Counting the bound states of a Morse-like well

(a) A particle on the line has H = −d²/dx² + V with V = (1/4)e^(−4x) − 2e^(−x) (ħ²/2m = 1). How many levels E₀ < E₁ < … lie below the continuum? Also enclose the highest of them.
(b) As in (a), with V = (1/2)e^(−4x) − 2e^(−x).
(c) As in (a), with V = e^(−4x) − 2e^(−x).

Bounds are rounded outwards (lower ones down, upper ones up). Gaps and percentages come from the rounded numbers as printed.

(a) Put y = e^(−x) > 0, so that y′ = −y and V = y⁴/4 − 2y. The continuum starts at 0, which is also the min–max value of any level that doesn't exist.

The Morse potential V₀ = y² − 3y has levels eₙ = −(1 − n)² for n < 1, and a continuum from 0. Since
  V − V₀ = y⁴/4 − y² + y = y(y − 1)²(y/4 + 7/16) + (1/16)y(y − 3)² ≥ 0
min–max gives E₁ ≥ 0. So there is at most one level.

Take ψ = (1 + 9y/5)φ with φ = y^(3/5) e^(−9y/5), so that ψ′/φ = 81y²/25 − 27y/25 − 3/5. Averaging over the normalized φ², ⟨yⁿ⁺¹⟩/⟨yⁿ⟩ = (5n + 6)/18, so ⟨y⟩ = 1/3, ⟨y²⟩ = 11/54, ⟨y³⟩ = 44/243, ⟨y⁴⟩ = 154/729, ⟨y⁵⟩ = 2002/6561 and ⟨y⁶⟩ = 31031/59049. Then
  norm = ⟨81y²/25 + 18y/5 + 1⟩ = 33/50 + 6/5 + 1 = 143/50
  kinetic = ⟨6561y⁴/625 − 4374y³/625 − 1701y²/625 + 162y/125 + 9/25⟩ = 1386/625 − 792/625 − 693/1250 + 54/125 + 9/25 = 297/250
  potential = ⟨81y⁶/100 + 9y⁵/10 + y⁴/4 − 162y³/25 − 36y²/5 − 2y⟩ = 31031/72900 + 1001/3645 + 77/1458 − 88/75 − 22/15 − 2/3 = −37231/14580
and E₀ ≤ (297/250 − 37231/14580)/(143/50) < −0.477. That is below 0, so the count is exactly one.

For real W(x), integrating ‖ψ′ + Wψ‖² by parts gives H = A†A + U, with A = d/dx + W and U = V + W′ − W². As A†A ≥ 0, E₀ ≥ inf U, and a number lies under U if the difference can be written with no negative term. With W = by + a, U = y⁴/4 − b²y² − (2ab + b + 2)y − a², and inf U is largest near a = 0.875 and b = −1.09. For W = 5/6 − y,
  W′ = y and W² = y² − 5y/3 + 25/36
  U = y⁴/4 − y² + 2y/3 − 25/36
  U + 5/6 = y⁴/4 − y² + 2y/3 + 5/36 = y(y − 6/5)²(y/4 + 3/5) + (2/25)(y − 37/30)² + 43/2500 ≥ 0
so E₀ ≥ −5/6 > −0.834.

So −0.834 ≤ E₀ ≤ −0.477, a gap of 73% of its binding energy. Numerically (uncertified) E₀ ≈ −0.4874. On the same scale the lower bound misses it by 71%, and the upper by 2.1%.

(b) Put y = e^(−x) > 0, so that y′ = −y and V = y⁴/2 − 2y.

The Morse potential V₀ = y² − 3y has levels eₙ = −(1 − n)² for n < 1, and a continuum from 0. Since
  V − V₀ = y⁴/2 − y² + y = y(y − 1)²(y/2 + 1) + y²/2 ≥ 0
min–max gives E₁ ≥ 0. So there is at most one level.

Take ψ = (1 + 2y)φ with φ = √y·e^(−2y), so that ψ′/φ = 4y² − y − 1/2. Averaging over the normalized φ², ⟨yⁿ⁺¹⟩/⟨yⁿ⟩ = (n + 1)/4, so ⟨y⟩ = 1/4, ⟨y²⟩ = 1/8, ⟨y³⟩ = 3/32, ⟨y⁴⟩ = 3/32, ⟨y⁵⟩ = 15/128 and ⟨y⁶⟩ = 45/256. Then
  norm = ⟨4y² + 4y + 1⟩ = 1/2 + 1 + 1 = 5/2
  kinetic = ⟨16y⁴ − 8y³ − 3y² + y + 1/4⟩ = 3/2 − 3/4 − 3/8 + 1/4 + 1/4 = 7/8
  potential = ⟨2y⁶ + 2y⁵ + y⁴/2 − 8y³ − 8y² − 2y⟩ = 45/128 + 15/64 + 3/64 − 3/4 − 1 − 1/2 = −207/128
and E₀ ≤ (7/8 − 207/128)/(5/2) = −19/64 < −0.2968. That is below 0, so the count is exactly one.

With W = by + a, U = y⁴/2 − b²y² − (2ab + b + 2)y − a², and inf U is largest near a = 0.725 and b = −1.22. For W = 3/4 − 5y/4,
  W′ = 5y/4 and W² = 25y²/16 − 15y/8 + 9/16
  U = y⁴/2 − 25y²/16 + 9y/8 − 9/16
  U + 9/16 = y⁴/2 − 25y²/16 + 9y/8 = y(y − 1)²(y/2 + 63/64) + (1/64)y(y − 3)² ≥ 0
so E₀ ≥ −9/16 = −0.5625.

So −0.5625 ≤ E₀ ≤ −0.2968, a gap of 87% of its binding energy. Numerically (uncertified) E₀ ≈ −0.30396. On the same scale the lower bound misses it by 85%, and the upper by 2.4%.

(c) Put y = e^(−x) > 0, so that y′ = −y and V = y⁴ − 2y.

The Morse potential V₀ = 4y² − 6y has levels eₙ = −(1 − n)² for n < 1, and a continuum from 0. Since
  V − V₀ = y⁴ − 4y² + 4y = y²(y − 1)² + 2y(y − 5/4)² + 7y/8 ≥ 0
min–max gives E₁ ≥ 0. So there is at most one level.

Take ψ = (1 + 7y/3)φ with φ = y^(1/3) e^(−7y/3), so that ψ′/φ = 49y²/9 − 7y/9 − 1/3. Averaging over the normalized φ², ⟨yⁿ⁺¹⟩/⟨yⁿ⟩ = (3n + 2)/14, so ⟨y⟩ = 1/7, ⟨y²⟩ = 5/98, ⟨y³⟩ = 10/343, ⟨y⁴⟩ = 55/2401, ⟨y⁵⟩ = 55/2401 and ⟨y⁶⟩ = 935/33614. Then
  norm = ⟨49y²/9 + 14y/3 + 1⟩ = 5/18 + 2/3 + 1 = 35/18
  kinetic = ⟨2401y⁴/81 − 686y³/81 − 245y²/81 + 14y/27 + 1/9⟩ = 55/81 − 20/81 − 25/162 + 2/27 + 1/9 = 25/54
  potential = ⟨49y⁶/9 + 14y⁵/3 + y⁴ − 98y³/9 − 28y²/3 − 2y⟩ = 935/6174 + 110/1029 + 55/2401 − 20/63 − 10/21 − 2/7 = −34493/43218
and E₀ ≤ (25/54 − 34493/43218)/(35/18) < −0.1723. That is below 0, so the count is exactly one.

With W = ky² + by + a, U = (1 − k²)y⁴ − 2bky³ − (2ak + b² + 2k)y² − (2ab + b + 2)y − a², and inf U is largest near a = 0.414, b = −0.967 and k = −0.670. For W = −16y²/25 − 49y/50 + 21/50,
  W′ = 32y²/25 + 49y/50 and W² = 256y⁴/625 + 784y³/625 + 1057y²/2500 − 1029y/1250 + 441/2500
  U = 369y⁴/625 − 784y³/625 + 2143y²/2500 − 123y/625 − 441/2500
  U + 24/125 = (y − 1/6)²[(369/625)(y − 661/738)² + 5177/501840] + (147/34000)(y − 89/126)² ≥ 0
so E₀ ≥ −24/125 = −0.192.

So −0.1920 ≤ E₀ ≤ −0.1723, a gap of 11% of its binding energy. Numerically (uncertified) E₀ ≈ −0.17735. On the same scale the lower bound misses it by 8.3%, and the upper by 2.8%.